Densest packings on the square lattice that avoid given separations

The infinite square lattice consists of the integer points (x, y), with metric R² = x² + y². Each site has an occupation n = 0 or 1. Pairs fall into symmetry classes, and no two particles may form a pair of an excluded class.

class | R² | example | pairs per site
2 | 2 | (0,0) to (1,1) | 2
3 | 4 | (0,0) to (2,0) | 2
4 | 5 | (0,0) to (2,1) | 4
5 | 8 | (0,0) to (2,2) | 2
7 | 10 | (0,0) to (3,1) | 4

Bound the greatest density θ of this hard-core gas, over all configurations, when the excluded classes are {2, 5}, {2, 3, 5}, {2, 3, 4, 5} or {2, 3, 4, 5, 7}.

An inequality that holds in every state of a small cluster can be averaged over all the cluster's symmetry images. That makes it a linear constraint on θ = ⟨n⟩ in any configuration, periodic or not. Below, a, b, c, … are the values on a cluster's sites, in order, and brackets give the classes of their pairs.

Excluding {2, 5}.
On the pair a (0,0), b (1,1) [excluded], ⟨(1−a)(1−b)⟩ = 1 − 2θ ≥ 0. Hence θ ≤ 1/2.
On the straight row a (0,0), b (1,1), c (2,2) [all pairs excluded], only one particle fits, so 1 − 3θ ≥ 0. Hence θ ≤ 1/3.
With particles only where y ≡ 0 mod 3 (3-site cell), θ = 1/3 is attained.

Excluding {2, 3, 5}.
On the centred square a (0,0), b (2,0), c (1,1), d (0,2), e (2,2) [all pairs excluded], only one particle fits, so 1 − 5θ ≥ 0. Hence θ ≤ 1/5.
With particles only where 2x − y ≡ 0 mod 5 (5-site √5×√5 cell), θ = 1/5 is attained.

Excluding {2, 3, 4, 5}.
On a (0,0), b (1,0), c (2,0), d (0,1), e (1,1), f (2,1), g (0,2), k (1,2), l (2,2), add these lines, whose means follow the arrows:
  2e − (a + b + c + d + f + g + k + l) → −6θ
  ab + ad + bc + cf + dg + fl + gk + kl − 2(be + de + ef + ek) → 0, in a further class 1, with R² = 1
Over 22 allowed states the least sum is −1, so 1 − 6θ ≥ 0. Hence θ ≤ 1/6.
With particles only where 3x + 2y ≡ 0, 3 mod 12 (12-site cell), θ = 1/6 is attained.

Excluding {2, 3, 4, 5, 7}.
On a (0,−1), b (2,−1), c (−1,0), d (1,0), e (3,0), f (0,1), g (2,1), k (−1,2), l (1,2), m (3,2), o (0,3), p (2,3), add:
  −(a + b + c + e + k + m + o + p) − 2(d + f + g + l) → −16θ
Over 25 allowed states the least sum is −2, so 1 − 8θ ≥ 0. Hence θ ≤ 1/8.
With particles only at (0,0), (0,3), with periods (4,0), (0,4) (16-site 4×4 cell), θ = 1/8 is attained.

excluded classes | sites in the largest cluster that the bound uses | upper bound | packing's density | gap relative to that density
{2, 5} | 3 | 1/3 | 1/3 | 0
{2, 3, 5} | 5 | 1/5 | 1/5 | 0
{2, 3, 4, 5} | 9 | 1/6 | 1/6 | 0
{2, 3, 4, 5, 7} | 12 | 1/8 | 1/8 | 0